How low can the lattice energy of rigid-ion ZnWS₄ be, over all crystal structures?

Ions are modelled as classical hard spheres with central point charges: Zn²⁺ of radius 0.6 Å, W⁶⁺ of radius 0.6 Å and S²⁻ of radius 1.85 Å. Two ions that don't overlap have the energy Z_i Z_j/r, with r in Å, so the unit is e²/(4πε₀ Å), about 14.4 eV. The radii only define a model, which needn't reproduce a real compound. Bound E₀, the infimum of the Ewald energy per formula unit over all periodic arrangements with the composition ZnWS₄, at any density and with any cell.

Bounds are rounded outwards (lower ones down, upper ones up), and the separate crystals' energies up. Gaps come from the printed bounds, as does the final percentage saved, which is rounded up.

Onsager spreads each charge over its ion's surface. By Newton's theorem no pair energy changes, and the total with the self-energies Z²/(2R) is a nonnegative field energy. So E₀ ≥ −(4/0.6 + 36/0.6 + 16/1.85)/2 ≈ −(6.6667 + 60 + 8.6486)/2 ≥ −37.7. Shells of like sign may overlap, since that only lowers their repulsion. So the cations' shells can grow by δ if the anions' shrink by δ. The best δ solves 4/(0.6 + δ)² + 36/(0.6 + δ)² = 16/(1.85 − δ)², and δ = 0.9 gives E₀ ≥ −(4/1.5 + 36/1.5 + 16/0.95)/2 ≈ −(2.6667 + 24 + 16.8421)/2 ≥ −21.76.

The contact distances are Zn–Zn 1.2, Zn–W 1.2, Zn–S 2.45, W–W 1.2, W–S 2.45, S–S 3.7, and the radius ratios are 0.32 and 0.32. Each structure type (or its antitype) below has its free parameters tuned within a range and is shrunk until ions touch. Only the nearest shells are listed.
type | S around Zn | S around W | touching, to 0.5% | volume (Å³) | E, at most
zircon (c/a = 1.04) | 4 at 2.46, 4 at 4.51 | 4 at 2.52, 4 at 3.52 | Zn–S, S–S | 169 | −15.89
TlAlF₄ (c/a = 1.72) | 8 at 4.16, 8 at 5.21 | 6 at 2.61–2.62, 16 at 5.85–5.86 | S–S | 247 | −15.44
The first is I4₁/amd (origin choice 1) with a = 8.651 and c/a = 1.043, W at (0, 0, 0), Zn at (0, 0, 1/2), S at (0, 0.22, 0.328). Separate crystals, ZnS (wurtzite type, −2.683) + WS₃ (ReO₃ type, −13.689), give −16.37, which is lower.
The zircon type lies 5.87 above the better smearing bound. No shells overlap in it, so all of that is field energy.

More generally, replace each pair energy by a smooth h_ij(r) that is no larger beyond contact. If the matrix of Fourier transforms ĥ_ij(k) is positive semidefinite, the sum of h over all pairs and self-pairs is a sum of squares over k, so E₀ ≥ −[h_ZnZn(0) + h_WW(0) + 4h_SS(0)]/2. A semidefinite program takes h_ij as a Gaussian-smoothed pair energy plus a polynomial in r² times a Gaussian, and interval arithmetic verifies it. Its dual is the relaxed optimum, a set of neighbour shells (uncertified, and counted only above 0.02 neighbours) that no crystal need have. Gaps are relative to the best lattice energy found.
method | S touching Zn | S touching W | h_ZnZn(0), h_WW(0), h_SS(0) | lower bound | gap | seconds (per Gaussian width)
ionic radii | – | – | 6.667, 60.000, 2.162 | −37.7 | 130% | –
shifted radii | – | – | 2.667, 24.000, 4.211 | −21.76 | 33% | –
degree 3 | 2.49 | 7.32 | 1.8611, 16.7475, 4.3380 | −17.99 | 9.9% | 0.7
degree 7 | 2.25 | 6.75 | 1.893, 17.040, 4.019 | −17.51 | 7.0% | 0.9
degree 15 | 2.23 | 6.69 | 1.895, 17.057, 3.997 | −17.47 | 6.7% | 2.0
Degree 23 gave no better verified bound. So −17.47 ≤ E₀ ≤ −16.37.

nearest shells | relaxed optimum | zircon type
Zn around Zn | 7.88 at 4.79, 7.9 at 6.03 | 4 at 4.88, 8 at 7.60
W around Zn | 2.15×10⁴ at 12.01 | 2 at 4.51, 4 at 4.88
S around Zn | 2.23 at 2.45, 9.57 at 5.15 | 4 at 2.46, 4 at 4.51
W around W | 7.89 at 4.79, 7.89 at 6.03 | 4 at 4.88, 8 at 7.60
S around W | 6.69 at 2.45, 28.7 at 5.15 | 4 at 2.52, 4 at 3.52
S around S | 12.2 at 3.70, 14.1 at 5.67 | 3 at 3.70, 5 at 3.81–3.82
Without the hard cores between like charges, the bound falls to −19.53, and the optimum has S–S pairs at 2.54.

So forming ZnWS₄ from the separate crystals above can save at most 6.8% of their lattice energy.